Lehmann's bounds on four ¹Σg⁺ levels of He₂H₂⁴⁺ (line, R = 0.8 bohr)

Two electrons move in the continuum around fixed nuclei: H(1), He(1), He(2) and H(2) lie on a line in that order, with spacing R, where R = 0.8. In atomic units Ĥ = h₁ + h₂ + 1/r₁₂, with h = −∇²/2 − 1/r_H(1) − 2/r_He(1) − 2/r_He(2) − 1/r_H(2). Energies omit the nuclear repulsion, 2·2/0.8 + 4/0.8 + 2·2/1.6 + 1/2.4 ≈ 12.917. The point group is D∞h, of whose rotations about the z axis only multiples of 45° are used to sort the states. In the sector ¹Σg⁺ (totally symmetric), the levels are E₀ ≤ E₁ ≤ …, with each multiplet counted once. Enclose the lowest few together.

Energy bounds are rounded outwards (lower ones and ρ down, upper ones up), and certified gaps are rounded up. Heights above E₀ and their percentages come from the printed bounds.

The states of h below −0.84 are counted by the eigenvalues above 1 of its Birman–Schwinger kernel. Expanding that in 2024 Sturmians, with a bound on the rest, shows that eigenvalue number 31 is at most 0.978, so there are only 30: 6×σg + 4×σu + 4×πu + 2×πg + 2×δg + δu + φu. Gaussian orbitals |i⟩ approximate those, and σu + 2×σg + πg + πu more allow for correlation. Bounds on their residuals prove h ≥ Σ eᵢ|i⟩⟨i| − 0.84(1 − P), where P projects on all 37. These are the main ones used below, with their radius about the centre of charge, their mean inverse distance from each kind of centre (which shows where they sit) and their e:

orbital | √⟨r²⟩ | ⟨1/r_H(1)⟩ | ⟨1/r_He(1)⟩ | e
1σg | 0.703 | 0.90 | 1.93 | −6.628
1σu | 1.05 | 1.10 | 1.46 | −4.606
2σg | 1.64 | 0.93 | 0.88 | −2.939
3σg | 1.8 | 0.67 | 0.70 | −2.236
4σg | 3.3 | 0.42 | 0.44 | −1.447
5σg | 3.6 | 0.38 | 0.38 | −1.197
6σg | 5.4 | 0.25 | 0.27 | −0.874

Without repulsion a configuration has its bare energy, the sum of its e. A state with an electron outside P is only known to lie above −6.628 − 0.84 = −7.468, a ceiling on every bound from these orbitals. Bazley's projection restores part of the repulsion: by Cauchy–Schwarz, 1/r₁₂ is at least the operator that is (Q r₁₂ Q)⁻¹ on a set Q of configurations and 0 elsewhere, so that replacement lowers every level.

Alone in Q, a configuration is lifted by 1/⟨r₁₂⟩, which is less than its true ⟨1/r₁₂⟩, while the others stay at their bare energies. The lowest few are:

sector | configuration | bare | ⟨r₁₂⟩ | bare + 1/⟨r₁₂⟩ | ⟨1/r₁₂⟩
¹Σg⁺ | (1σg)² | −6.628 − 6.628 = −13.256 | 0.9016 | −12.15 | 1.47
¹Σg⁺ | 1σg 2σg | −6.628 − 2.939 = −9.567 | 1.612 | −8.95 | 0.897
¹Σg⁺ | (1σu)² | −4.606 − 4.606 = −9.212 | 1.325 | −8.46 | 1.07
¹Σg⁺ | 1σg 3σg | −6.628 − 2.236 = −8.864 | 1.819 | −8.31 | 0.690
¹Σg⁺ | 1σg 4σg | −6.628 − 1.447 = −8.075 | 3.137 | −7.76 | 0.442
¹Σg⁺ | 1σg 5σg | −6.628 − 1.197 = −7.825 | 3.468 | −7.54 | 0.375
¹Σg⁺ | 1σg 6σg | −6.628 − 0.874 = −7.502 | 5.155 | −7.31 | 0.271

That projection supplies a ρ ≤ Eₙ. Take the lowest n Ritz functions ψ of K correlated Gaussians, with upper bounds λ and residuals r = (Ĥ − λ)ψ. If their matrix of (Ĥ − x)(Ĥ − ρ) has k negative eigenvalues, then at least k levels lie between x and ρ, so Eₙ₋ₖ > x. That is Lehmann's bound. Even with half its kinetic energy, h is certified to stay above −9.1. So with T the electrons' kinetic energy and any s > 0, Ĥ + c ≥ (T + s)/2 for c = 18.2 + s/2. Dividing the product by Ĥ + c gives a weighted bound, in which (ρ + c)μ takes the place of ‖r‖² when x is near λ, for a certified μ ≥ 2⟨r|(T + s)⁻¹|r⟩. For comparison, "one by one" estimates the gap from applying that to single functions from the top down, each taking as its ρ the better of the result for the level above and Bazley's bound on it.

¹Σg⁺ has 8·9/2 (σg⊗σg) + 5·6/2 (σu⊗σu) + 5·6/2 (πu⊗πu) + 3·4/2 (πg⊗πg) + 2·3/2 (δg⊗δg) + 1·2/2 (δu⊗δu) + 1·2/2 (φu⊗φu) = 77 configurations. With Q made from the lowest orbitals:

orbitals | size of Q | E₀ ≥ | E₁ ≥ | E₂ ≥ | E₃ ≥ | E₄ ≥
1 | 1 | −12.147 | −9.567 | −9.212 | −8.864 | −8.075
2 | 2 | −12.115 | −9.567 | −8.864 | −8.421 | −8.075
4 | 3 | −12.105 | −9.567 | −8.864 | −8.420 | −8.075
5 | 5 | −12.069 | −8.909 | −8.864 | −8.366 | −8.075
7 | 10 | −12.058 | −8.896 | −8.394 | −8.233 | −8.075
13 | 14 | −12.054 | −8.895 | −8.391 | −8.232 | −8.075
18 | 29 | −12.045 | −8.872 | −8.382 | −8.214 | −7.726
30 | 49 | −12.038 | −8.864 | −8.379 | −8.210 | −7.713
32 | 61 | −12.027 | −8.849 | −8.366 | −8.177 | −7.709
37 | 77 | −11.971 | −8.807 | −8.356 | −8.168 | −7.681

Take n = 4, ρ = −7.681, s = 5 and c = 20.7. In brackets is each Ritz value's gap to its weighted lower bound, with both rounded outwards:

K | λ₀ | λ₁ | λ₂ | λ₃ | seconds
8 | −11.779 (5.143) | −8.606 (4.559) | −8.142 (4.279) | −7.817 (2.984) | 0.6
16 | −11.857 (0.245) | −8.702 (2.558) | −8.282 (1.826) | −8.017 (1.506) | 1.3
32 | −11.884 (0.059) | −8.740 (0.468) | −8.319 (0.761) | −8.068 (0.720) | 2.8
64 | −11.8908 (0.0079) | −8.752 (0.054) | −8.331 (0.093) | −8.084 (0.187) | 8.3
128 | −11.8916 (0.0012) | −8.7538 (0.0059) | −8.333 (0.011) | −8.086 (0.024) | 27
256 | −11.89178 (0.00011) | −8.75404 (0.00069) | −8.3334 (0.0012) | −8.0868 (0.0028) | 110

At K = 256, the certified gaps compare with the estimates from the matrix's diagonal alone:

level | ‖r‖²/(ρ − λ) | unweighted gap | μ(ρ + c)/(ρ − λ) | weighted gap | one by one
E₀ | 0.473/4.21078 ≈ 0.11 | 0.12 | 3.24×10⁻⁵·13.019/4.21078 ≈ 0.00010 | 0.00011 | 0.00012
E₁ | 0.360/1.07304 ≈ 0.34 | 0.36 | 5.61×10⁻⁵·13.019/1.07304 ≈ 0.00068 | 0.00069 | 0.0017
E₂ | 0.324/0.6524 ≈ 0.50 | 0.67 | 5.69×10⁻⁵·13.019/0.6524 ≈ 0.0011 | 0.0012 | 0.0029
E₃ | 0.370/0.4058 ≈ 0.91 | 0.74 | 8.41×10⁻⁵·13.019/0.4058 ≈ 0.0027 | 0.0028 | 0.0027

level | leading configurations (uncertified) | best enclosure | height above E₀
E₀ | (1σg)² 98% | [−11.89189, −11.89178] | —
E₁ | 1σg 2σg 91% | [−8.75473, −8.75404] | [3.13705, 3.13785] (±0.013%)
E₂ | 1σg 3σg 57%, (1σu)² 39% | [−8.3346, −8.3334] | [3.55718, 3.55849] (±0.018%)
E₃ | (1σu)² 52%, 1σg 3σg 37% | [−8.0896, −8.0868] | [3.80218, 3.80509] (±0.038%)